Turning an unconverged T2′ solve into a rigorous bound

Example 1: thioacrolein, in the valence orbitals of 6-31G

Thioacrolein (C₃H₄S, SMILES C=CC=S, with its heavy atoms numbered from the left). Its nuclei are fixed at these points, in Å:
C1 −0.06 −2.3 0
C2 0.4 −1.046 0
C3 −0.46 0.096 0
S 0.082 1.631 0
H5 0.601 −3.149 0
H6 −1.118 −2.51 0
H7 1.462 −0.843 0
H8 −1.531 −0.088 0
We keep 22 electrons in 20 localized RHF/6-31G valence orbitals, freeze 16 core electrons and leave out everything beyond the span of the intrinsic atomic orbitals (built on a minimal ANO-RCC basis). Filled in Hartree–Fock: 1 = σ(C1–C2), 2 = πz(C1–C2), 3 = σ(C1–H5), 4 = σ(C1–H6), 5 = σ(C2–C3), 6 = σ(C2–H7), 7 = σ(C3–S), 8 = πz(C3–S), 9 = σ(C3–H8), 10 = s(S), 11 = p(S). Empty: 12 = σ*(C1–C2), 13 = πz*(C1–C2), 14 = σ*(C1–H5), 15 = σ*(C1–H6), 16 = σ*(C2–C3), 17 = σ*(C2–H7), 18 = σ*(C3–S), 19 = πz*(C3–S), 20 = σ*(C3–H8).

H is the Hamiltonian in these orbitals, defined by its integrals rounded to doubles, and E₀ is its lowest singlet energy, in this finite basis and not the continuum. Energies are in millihartree, measured from the Hartree–Fock energy, rounded to −513.32507 hartree. Hartree–Fock means the solution that our iterations reach, which need not be the lowest. Bounds are proved, rounding errors included, and other numbers are only computed. The bounds are rounded outwards, and the windows between them come from the printed numbers. A solve can stop short of its optimum, usually by under 0.1 millihartree, so two solves of the same program can differ slightly.

A lower bound L comes from a semidefinite program that writes H − L as a sum of squares, plus terms that vanish at this electron number and spin. The P, Q and G conditions supply the squares O†O in which O is a sum of terms a_p a_q (P), of terms a†_p a†_q (Q), or of terms a†_p a_q and a constant (G). The T2′ condition supplies (C + u)†(C + u) + (C + v)(C + v)†, whose three-body parts cancel. Here C is a sum of cubic terms a†_p a_q a_r, and u and v are sums of single annihilators. We use the doublet part of T2′, in which C has spin ½ and is a sum of terms E_pq a_r, where E_pq = a†_p↑ a_q↑ + a†_p↓ a_q↓. The dual program minimizes the energy over one- and two-electron density matrices that give the vanishing terms a zero mean and no allowed square a negative one. No real state need have these relaxed density matrices.

An upper bound comes from a trial state, for which we try two or more choices of orbitals and starting point, suggested by a rough solve with T2′, and keep the most promising. Apart from the bound, we compute the state's second-order perturbation correction, from a random sample of its terms if there are too many to sum.

A selected-CI trial state of about 1 million determinants in localized orbitals gives E₀ ≤ −239.6, and second-order perturbation theory would lower its energy by 0.39. P, Q and G give E₀ ≥ −324.7, so the window between the bounds is 85.1 wide.

An iterative solver never satisfies the identity exactly. Any coefficients prove some bound. Subtract the Q, G and T2′ squares and the vanishing terms from H, choosing the latter so that no one-electron part is left. What remains is a constant c plus a sum over pairs of electrons of one two-electron operator K, which in an exact certificate would be the Gram matrix of the P squares. Each pair contributes at least K's lowest eigenvalue λ for its spin. A singlet of N = 22 electrons has N(N + 2)/8 = 66 singlet pairs and 3N(N − 2)/8 = 165 triplet pairs. So E₀ ≥ c + 66 λ(singlet) + 165 λ(triplet). In the tables we round c and each λ down, and work out that bound from them.

We add T2′, and solve with an augmented Lagrangian method that works on the squares' coefficients directly. It penalizes the identity's squared error, its Lagrange multipliers are the density matrices, and each step is one quasi-Newton update. We stop after various numbers of steps. The energy of the density matrices is no bound, as they aren't yet feasible or optimal.
steps | energy of the density matrices | c | λ(singlet) | λ(triplet) | E₀ ≥
20 | −224.5 | −989.80 | −41.8 | −19.8 | −7015.6
45 | −237.6 | −376.62 | −14.2 | −4.65 | −2081.1
75 | −244.8 | −257.58 | −3.19 | −1.41 | −700.8
115 | −244.7 | −240.16 | −2.03 | −3.63 | −973.1
165 | −243.3 | −241.76 | −1.26 | −0.709 | −442.0
225 | −243.1 | −241.57 | −0.445 | −0.255 | −313.1
380 | −242.5 | −242.34 | −0.143 | −0.0817 | −265.3

Look at step 45, where the eigenvalues cost about 66·14.2 + 165·4.65 = 1704.4. That assumes that every pair sits in K's lowest eigenvector. Here are its three lowest for each spin, with their largest components on pairs of orbitals, and the number of pairs that the trial state has in each.
spin | eigenvalue | largest components | pairs in the trial state
singlet | −14.2 | 0.65 (8,8) − 0.36 (19,19) + 0.36 (19,13) | 0.79
singlet | −9.44 | 0.61 (13,13) − 0.43 (2,2) − 0.37 (19,19) | 0.43
singlet | −7.80 | 0.81 (11,10) − 0.40 (11,11) − 0.24 (19,19) | 0.86
triplet | −4.65 | 0.54 (18,8) − 0.53 (19,7) + 0.37 (19,10) | 0.40
triplet | −3.69 | 0.55 (13,1) − 0.47 (19,11) − 0.39 (12,2) | 0.23
triplet | −3.16 | 0.52 (19,11) + 0.49 (13,1) − 0.36 (13,11) | 0.27

One remedy bounds the remainder with P, Q and G in place of P alone. We hold that step's T2′ squares fixed, multiply their sum by a factor θ, and solve the cheaper program for the other squares. Taking θ below 1 leaves a share of H to absorb the error. For an exact certificate it would cost at most (1 − θ) times the gain of T2′ over P, Q and G.
θ | E₀ ≥ | window
1 | −432.4 | 192.8
0.995 | −407.7 | 168.1
0.95 | −318.7 | 79.1
0.9 | −295.6 | 56.0
0.8 | −276.3 | 36.7

Another remedy repairs the identity. From step 45 we stop optimizing the bound, and only minimize the identity's squared error over the coefficients of all the squares.
repair steps | c | λ(singlet) | λ(triplet) | E₀ ≥
2 | −317.26 | −14.1 | −2.48 | −1657.1
5 | −265.78 | −7.46 | −1.45 | −997.4
10 | −244.00 | −3.01 | −0.967 | −602.3
20 | −249.28 | −0.256 | −0.0586 | −275.9
40 | −248.85 | −0.0016 | −0.0004 | −249.1
80 | −248.85 | −0.0001 | −0.0001 | −248.9

Such a direct repair can cost the bound more than it needs to. A gradual one first goes on optimizing with the density matrices held fixed, while it raises the penalty on the error in three stages of 40 steps. Here are both, from each stop. From the 30th repair step on we check the bound now and then, until the error is negligible or we reach 300 steps, and give the best.
steps | E₀ ≥, after a direct repair | after a gradual one
20 | −282.6 | −243.7
45 | −248.9 | −243.1
75 | −243.2 | −242.9
115 | −242.8 | −242.7
165 | −242.7 | −242.7
225 | −242.6 | −242.6
380 | −242.6 | −242.6
A converged solve gives E₀ ≥ −242.6, a window of 3.0.

Example 2: the molecule C₂H₄OS₂ (SMILES C1CSOS1) with its C2–H8 and C2–H9 bonds stretched to 1.90 Å, in the valence orbitals of 6-31G

The definitions and methods carry over from above, with every symbol now referring to this example.

The molecule C₂H₄OS₂ (SMILES C1CSOS1, with its heavy atoms numbered from the left), with its C2–H8 and C2–H9 bonds stretched from 1.09 to 1.90 Å. Its nuclei are fixed at these points, in Å:
C1 0.274 −1.228 −0.772
C2 −0.094 −1.295 0.703
S3 −0.094 0.423 1.388
O 0.448 1.138 −0.031
S5 −0.224 0.429 −1.369
H6 −0.251 −1.972 −1.365
H7 1.35 −1.321 −0.914
H8 1.158 −2.337 1.681
H9 −1.848 −1.974 0.972
We keep 30 electrons in 24 localized RHF/6-31G valence orbitals, freeze 26 core electrons and leave out everything beyond the span of the intrinsic atomic orbitals (built on a minimal ANO-RCC basis). Filled in Hartree–Fock: 1 = σ(C1–C2), 2 = σ(C1–S5), 3 = σ(C1–H6), 4 = σ(C1–H7), 5 = σ(C2–S3), 6 = σ(C2–H8), 7 = σ(C2–H9), 8 = s(S3), 9 = p(S3), 10 = σ(S3–O), 11 = sp(O), 12 = p(O), 13 = σ(O–S5), 14 = s(S5), 15 = p(S5). Empty: 16 = σ*(C1–C2), 17 = σ*(C1–S5), 18 = σ*(C1–H6), 19 = σ*(C1–H7), 20 = σ*(C2–S3), 21 = σ*(C2–H8), 22 = σ*(C2–H9), 23 = σ*(S3–O), 24 = σ*(O–S5).

Energies are in millihartree, measured from the Hartree–Fock energy, rounded to −947.44875 hartree.

A selected-CI trial state of about 1 million determinants in localized orbitals gives E₀ ≤ −300.8, and second-order perturbation theory would lower its energy by 2.9. P, Q and G give E₀ ≥ −401.5, so the window between the bounds is 100.7 wide.

A singlet of N = 30 electrons has N(N + 2)/8 = 120 singlet pairs and 3N(N − 2)/8 = 315 triplet pairs. So E₀ ≥ c + 120 λ(singlet) + 315 λ(triplet).

We add T2′, and solve with an augmented Lagrangian method that works on the squares' coefficients directly. We stop after various numbers of steps.
steps | energy of the density matrices | c | λ(singlet) | λ(triplet) | E₀ ≥
20 | −283.4 | −1251.36 | −44.5 | −14.5 | −11158.9
45 | −299.3 | −565.31 | −26.5 | −4.77 | −5247.9
75 | −309.2 | −340.59 | −6.86 | −1.91 | −1765.5
115 | −311.9 | −311.62 | −1.75 | −0.795 | −772.1
165 | −311.0 | −308.69 | −1.22 | −0.396 | −579.9
225 | −310.4 | −305.92 | −1.11 | −0.445 | −579.3
380 | −308.9 | −309.11 | −0.213 | −0.0702 | −356.8

Look at step 45, where the eigenvalues cost about 120·26.5 + 315·4.77 = 4682.6.
spin | eigenvalue | largest components | pairs in the trial state
singlet | −26.5 | 0.73 (6,6) + 0.53 (7,7) − 0.23 (21,21) | 0.97
singlet | −21.0 | 0.74 (7,7) − 0.55 (6,6) − 0.24 (22,22) | 0.96
singlet | −13.2 | 0.55 (12,12) + 0.33 (13,13) + 0.31 (15,15) | 0.97
triplet | −4.77 | 0.93 (22,21) + 0.16 (22,20) − 0.13 (21,20) | 0.030
triplet | −4.21 | 0.58 (21,20) + 0.54 (22,20) − 0.32 (22,5) | 0.088
triplet | −3.65 | 0.42 (21,16) + 0.41 (21,7) − 0.41 (22,6) | 0.20

One remedy bounds the remainder with P, Q and G in place of P alone.
θ | E₀ ≥ | window
1 | −620.7 | 319.9
0.99 | −579.9 | 279.1
0.98 | −545.5 | 244.7
0.97 | −516.9 | 216.1
0.95 | −473.9 | 173.1

Another remedy repairs the identity. From step 45 we stop optimizing the bound, and only minimize the identity's squared error over the coefficients of all the squares.
repair steps | c | λ(singlet) | λ(triplet) | E₀ ≥
2 | −440.07 | −9.64 | −2.77 | −2469.5
5 | −359.66 | −5.77 | −1.94 | −1663.2
10 | −339.32 | −3.56 | −1.53 | −1248.5
20 | −325.03 | −0.536 | −0.270 | −474.4
40 | −323.48 | −0.0055 | −0.0025 | −325.0
80 | −323.50 | −0.0001 | −0.0001 | −323.6

steps | E₀ ≥, after a direct repair | after a gradual one
20 | −392.1 | −312.3
45 | −323.5 | −310.1
75 | −310.9 | −309.6
115 | −309.4 | −309.3
165 | −309.2 | −309.1
225 | −309.0 | −309.0
380 | −309.0 | −308.9
A converged solve gives E₀ ≥ −308.9, a window of 8.1.

Example 3: thioformaldehyde with its C–H3 and C–H4 bonds stretched to 1.85 Å, in cc-pVDZ

The definitions and methods carry over from above, with every symbol now referring to this example.

Thioformaldehyde (CH₂S, SMILES C=S), with its C–H3 and C–H4 bonds stretched from 1.08 to 1.85 Å. Its nuclei are fixed at these points, in Å:
C 0 0 0.989
S 0 0 −0.616
H3 0 −1.576 1.958
H4 0 1.576 1.958
We keep 12 electrons in 36 localized RHF/cc-pVDZ orbitals, and freeze 12 core electrons. Filled in Hartree–Fock: 1 = σ(C–S), 2 = πx(C–S), 3 = σ(H3–C–H4), 4 = σ′(H3–C–H4), 5 = s(S), 6 = py(S). Empty: 7 = σ*(C–S), 8 = πx*(C–S), 9 = σ*(C–H3), 10 = σ*(C–H4). Outer (empty, and beyond the valence shells): 11–19 = s, px, py, pz, dxy, dyz, dz², dxz, dx²−y² on C; 20–28 = s, px, py, pz, dxy, dyz, dz², dxz, dx²−y² on S; 29–32 = s, px, py, pz on H3; 33–36 = s, px, py, pz on H4.

Energies are in millihartree, measured from the Hartree–Fock energy, rounded to −436.27900 hartree.

A selected-CI trial state of about 2 million determinants in natural orbitals gives E₀ ≤ −360.5, and second-order perturbation theory would lower its energy by 4.5. P, Q and G give E₀ ≥ −471.9, so the window between the bounds is 111.4 wide.

A singlet of N = 12 electrons has N(N + 2)/8 = 21 singlet pairs and 3N(N − 2)/8 = 45 triplet pairs. So E₀ ≥ c + 21 λ(singlet) + 45 λ(triplet).

We add T2′, and solve with an augmented Lagrangian method that works on the squares' coefficients directly. We stop after various numbers of steps.
steps | energy of the density matrices | c | λ(singlet) | λ(triplet) | E₀ ≥
20 | −335.1 | −1228.39 | −61.0 | −19.8 | −3400.4
45 | −362.8 | −557.70 | −32.7 | −6.21 | −1523.9
75 | −370.6 | −389.27 | −9.95 | −1.78 | −678.4
115 | −367.5 | −371.32 | −2.93 | −0.622 | −460.9
165 | −368.8 | −372.69 | −1.77 | −0.525 | −433.5
225 | −369.8 | −372.52 | −1.89 | −0.352 | −428.1
380 | −370.9 | −370.70 | −0.477 | −0.0703 | −383.9
620 | −370.5 | −369.33 | −1.85 | −0.0973 | −412.6
860 | −370.6 | −370.77 | −0.701 | −0.0370 | −387.2

Look at step 75, where the eigenvalues cost about 21·9.95 + 45·1.78 = 289.0.
spin | eigenvalue | largest components | pairs in the trial state
singlet | −9.95 | 0.61 (10,9) + 0.34 (10,10) + 0.33 (9,9) | 0.30
singlet | −5.99 | 0.61 (10,10) − 0.57 (9,9) − 0.15 (9,7) | 0.10
singlet | −5.77 | 0.52 (9,3) + 0.51 (10,3) + 0.27 (10,4) | 0.13
triplet | −1.78 | 0.49 (10,3) + 0.46 (10,9) + 0.39 (9,3) | 0.19
triplet | −1.73 | 0.77 (10,9) − 0.34 (9,3) + 0.22 (9,4) | 0.10
triplet | −1.58 | 0.66 (10,8) + 0.63 (9,8) + 0.17 (11,8) | 0.020

One remedy bounds the remainder with P, Q and G in place of P alone.
θ | E₀ ≥ | window
1 | −428.2 | 67.7
0.99 | −410.4 | 49.9
0.98 | −403.7 | 43.2
0.9 | −392.9 | 32.4
0.8 | −395.6 | 35.1

Another remedy repairs the identity. From step 75 we stop optimizing the bound, and only minimize the identity's squared error over the coefficients of all the squares.
repair steps | c | λ(singlet) | λ(triplet) | E₀ ≥
2 | −391.37 | −7.63 | −0.970 | −595.3
5 | −381.15 | −4.44 | −0.539 | −498.7
10 | −373.44 | −1.03 | −0.172 | −402.9
20 | −374.88 | −0.0412 | −0.0084 | −376.2
40 | −374.80 | −0.0002 | −0.0001 | −374.9

steps | E₀ ≥, after a direct repair | after a gradual one
20 | −532.2 | −375.8
45 | −399.0 | −372.9
75 | −374.8 | −372.0
115 | −371.8 | −371.4
165 | −371.3 | −371.1
225 | −371.0 | −370.9
380 | −370.7 | −370.7
620 | −370.7 | −370.7
860 | −370.7 | −370.7
A converged solve gives E₀ ≥ −370.7, a window of 10.2.

Example 4: [H₃C···H···CH₂CH₃]⁻ with H1 1.31 Å from C2 and 1.32 Å from C6 (singlet), in the valence orbitals of 6-31G

The definitions and methods carry over from above, with every symbol now referring to this example.

The reacting complex [H₃C···H···CH₂CH₃]⁻, with H1 1.31 Å from C2 and 1.32 Å from C6, in a straight line. Its nuclei are fixed at these points, in Å:
H1 0.32 0.672 0
C2 0.001 1.942 0
H3 0.902 2.541 0
H4 −0.582 2.167 0.884
H5 −0.582 2.167 −0.884
C6 0.643 −0.608 0
C7 −0.608 −1.475 0
H8 1.247 −0.809 0.882
H9 1.247 −0.809 −0.882
H10 −1.212 −1.275 0.882
H11 −0.342 −2.53 0
H12 −1.212 −1.275 −0.882
We keep 22 electrons in 21 localized RHF/6-31G valence orbitals, freeze 6 core electrons and leave out everything beyond the span of the intrinsic atomic orbitals (built on a minimal ANO-RCC basis). Filled in Hartree–Fock: 1 = σ(H1–C2), 2 = σ(H1–C6), 3 = σ(C2–H3), 4 = σ(C2–H4), 5 = σ(C2–H5), 6 = σ(C6–C7), 7 = σ(C6–H8), 8 = σ(C6–H9), 9 = σ(C7–H10), 10 = σ(C7–H11), 11 = σ(C7–H12). Empty: 12 = σ*(C2–H1–C6), 13 = σ*(C2–H3), 14 = σ*(C2–H4), 15 = σ*(C2–H5), 16 = σ*(C6–C7), 17 = σ*(C6–H8), 18 = σ*(C6–H9), 19 = σ*(C7–H10), 20 = σ*(C7–H11), 21 = σ*(C7–H12).

Energies are in millihartree, measured from the Hartree–Fock energy, rounded to −118.62495 hartree.

A selected-CI trial state of about 1 million determinants in localized orbitals gives E₀ ≤ −198.0, and second-order perturbation theory would lower its energy by 0.16. P, Q and G give E₀ ≥ −268.3, so the window between the bounds is 70.3 wide.

A singlet of N = 22 electrons has N(N + 2)/8 = 66 singlet pairs and 3N(N − 2)/8 = 165 triplet pairs. So E₀ ≥ c + 66 λ(singlet) + 165 λ(triplet).

We add T2′, and solve with an augmented Lagrangian method that works on the squares' coefficients directly. We stop after various numbers of steps.
steps | energy of the density matrices | c | λ(singlet) | λ(triplet) | E₀ ≥
20 | −198.3 | −858.30 | −25.2 | −10.2 | −4204.5
45 | −200.8 | −263.46 | −3.14 | −2.82 | −936.0
75 | −201.4 | −196.39 | −1.73 | −0.779 | −439.2
115 | −200.1 | −195.26 | −1.13 | −0.679 | −381.9
165 | −200.0 | −199.12 | −0.829 | −0.394 | −318.9
225 | −199.7 | −199.80 | −1.13 | −0.494 | −355.9
380 | −199.3 | −199.04 | −0.107 | −0.0358 | −212.1

Look at step 75, where the eigenvalues cost about 66·1.73 + 165·0.779 = 242.7.
spin | eigenvalue | largest components | pairs in the trial state
singlet | −1.73 | 0.78 (2,1) − 0.37 (1,1) − 0.36 (2,2) | 0.92
singlet | −1.15 | 0.66 (10,10) − 0.52 (20,10) − 0.25 (10,6) | 0.59
singlet | −1.07 | 0.45 (20,10) + 0.41 (10,10) + 0.27 (20,11) | 0.31
triplet | −0.779 | 0.58 (3,2) − 0.46 (13,2) + 0.41 (2,1) | 1.92
triplet | −0.694 | 0.59 (5,2) + 0.42 (4,2) + 0.39 (13,2) | 2.00
triplet | −0.665 | 0.55 (4,2) − 0.50 (5,2) + 0.31 (13,2) | 2.01

One remedy bounds the remainder with P, Q and G in place of P alone.
θ | E₀ ≥ | window
1 | −209.4 | 11.4
0.995 | −199.9 | 1.9
0.97 | −201.0 | 3.0
0.9 | −205.0 | 7.0
0.8 | −211.5 | 13.5

Another remedy repairs the identity. From step 75 we stop optimizing the bound, and only minimize the identity's squared error over the coefficients of all the squares.
repair steps | c | λ(singlet) | λ(triplet) | E₀ ≥
2 | −198.82 | −0.851 | −0.326 | −308.8
5 | −199.33 | −0.166 | −0.0868 | −224.7
10 | −199.55 | −0.0113 | −0.0034 | −200.9
20 | −199.61 | −0.0002 | −0.0001 | −199.7
40 | −199.61 | −0.0001 | −0.0001 | −199.7

steps | E₀ ≥, after a direct repair | after a gradual one
20 | −211.8 | −200.0
45 | −200.2 | −199.7
75 | −199.7 | −199.5
115 | −199.5 | −199.4
165 | −199.4 | −199.4
225 | −199.4 | −199.3
380 | −199.3 | −199.3
A converged solve gives E₀ ≥ −199.3, a window of 1.3.

Example 5: [HC≡C···H···SiH₃]⁻ with H1 1.09 Å from C2 and 2.16 Å from Si (singlet), in the valence orbitals of 6-31G

The definitions and methods carry over from above, with every symbol now referring to this example.

The reacting complex [HC≡C···H···SiH₃]⁻, with H1 1.09 Å from C2 and 2.16 Å from Si, in a straight line. Its nuclei are fixed at these points, in Å:
H1 0 −0.471 0
C2 0 −1.561 0
C3 0 −2.755 0
H4 0 −3.805 0
Si 0 1.689 0
H6 −0.689 2.176 −1.193
H7 −0.689 2.176 1.193
H8 1.377 2.176 0
We keep 18 electrons in 17 localized RHF/6-31G valence orbitals, freeze 14 core electrons and leave out everything beyond the span of the intrinsic atomic orbitals (built on a minimal ANO-RCC basis). Filled in Hartree–Fock: 1 = σ(H1–C2), 2 = σ(C2–C3), 3 = πx(C2–C3), 4 = πz(C2–C3), 5 = σ(C3–H4), 6 = sp(Si), 7 = σ(Si–H6), 8 = σ(Si–H7), 9 = σ(Si–H8). Empty: 10 = σ*(H1–C2), 11 = σ*(C2–C3), 12 = πx*(C2–C3), 13 = πz*(C2–C3), 14 = σ*(C3–H4), 15 = σ*(Si–H6), 16 = σ*(Si–H7), 17 = σ*(Si–H8).

Energies are in millihartree, measured from the Hartree–Fock energy, rounded to −367.33769 hartree.

A selected-CI trial state of about 1 million determinants in localized orbitals gives E₀ ≤ −188.7, and second-order perturbation theory would lower its energy by 0.02. P, Q and G give E₀ ≥ −235.1, so the window between the bounds is 46.4 wide.

A singlet of N = 18 electrons has N(N + 2)/8 = 45 singlet pairs and 3N(N − 2)/8 = 108 triplet pairs. So E₀ ≥ c + 45 λ(singlet) + 108 λ(triplet).

We add T2′, and solve with an augmented Lagrangian method that works on the squares' coefficients directly. We stop after various numbers of steps.
steps | energy of the density matrices | c | λ(singlet) | λ(triplet) | E₀ ≥
20 | −176.5 | −808.98 | −44.6 | −31.1 | −6174.8
45 | −189.0 | −294.95 | −8.90 | −4.42 | −1172.9
75 | −190.5 | −188.27 | −1.90 | −0.710 | −350.5
115 | −192.2 | −180.35 | −1.89 | −0.795 | −351.3
165 | −191.3 | −186.96 | −1.11 | −0.359 | −275.7
225 | −190.6 | −187.32 | −2.20 | −0.454 | −335.4
380 | −190.1 | −189.98 | −0.445 | −0.215 | −233.3

Look at step 75, where the eigenvalues cost about 45·1.90 + 108·0.710 = 162.2.
spin | eigenvalue | largest components | pairs in the trial state
singlet | −1.90 | 0.66 (6,1) − 0.40 (6,6) − 0.30 (6,2) | 0.88
singlet | −1.57 | 0.83 (8,8) − 0.30 (16,8) + 0.21 (6,1) | 0.83
singlet | −1.54 | 0.83 (13,6) + 0.29 (6,4) + 0.22 (12,6) | 0.15
triplet | −0.710 | 0.81 (14,6) − 0.26 (11,6) + 0.23 (6,5) | 0.26
triplet | −0.637 | 0.54 (15,6) + 0.44 (17,6) − 0.39 (7,6) | 0.86
triplet | −0.611 | 0.78 (12,8) − 0.28 (17,6) − 0.24 (8,3) | 0.46

One remedy bounds the remainder with P, Q and G in place of P alone.
θ | E₀ ≥ | window
1 | −200.6 | 11.9
0.99 | −191.0 | 2.3
0.98 | −191.3 | 2.6
0.97 | −191.6 | 2.9
0.95 | −192.2 | 3.5

Another remedy repairs the identity. From step 75 we stop optimizing the bound, and only minimize the identity's squared error over the coefficients of all the squares.
repair steps | c | λ(singlet) | λ(triplet) | E₀ ≥
2 | −189.46 | −1.11 | −0.394 | −282.0
5 | −190.35 | −0.190 | −0.147 | −214.8
10 | −190.53 | −0.0103 | −0.0069 | −191.8
20 | −190.49 | −0.0003 | −0.0001 | −190.6
40 | −190.49 | −0.0001 | −0.0001 | −190.6

steps | E₀ ≥, after a direct repair | after a gradual one
20 | −209.3 | −190.8
45 | −191.4 | −190.5
75 | −190.5 | −190.4
115 | −190.4 | −190.3
165 | −190.3 | −190.2
225 | −190.2 | −190.2
380 | −190.1 | −190.1
A converged solve gives E₀ ≥ −190.1, a window of 1.4.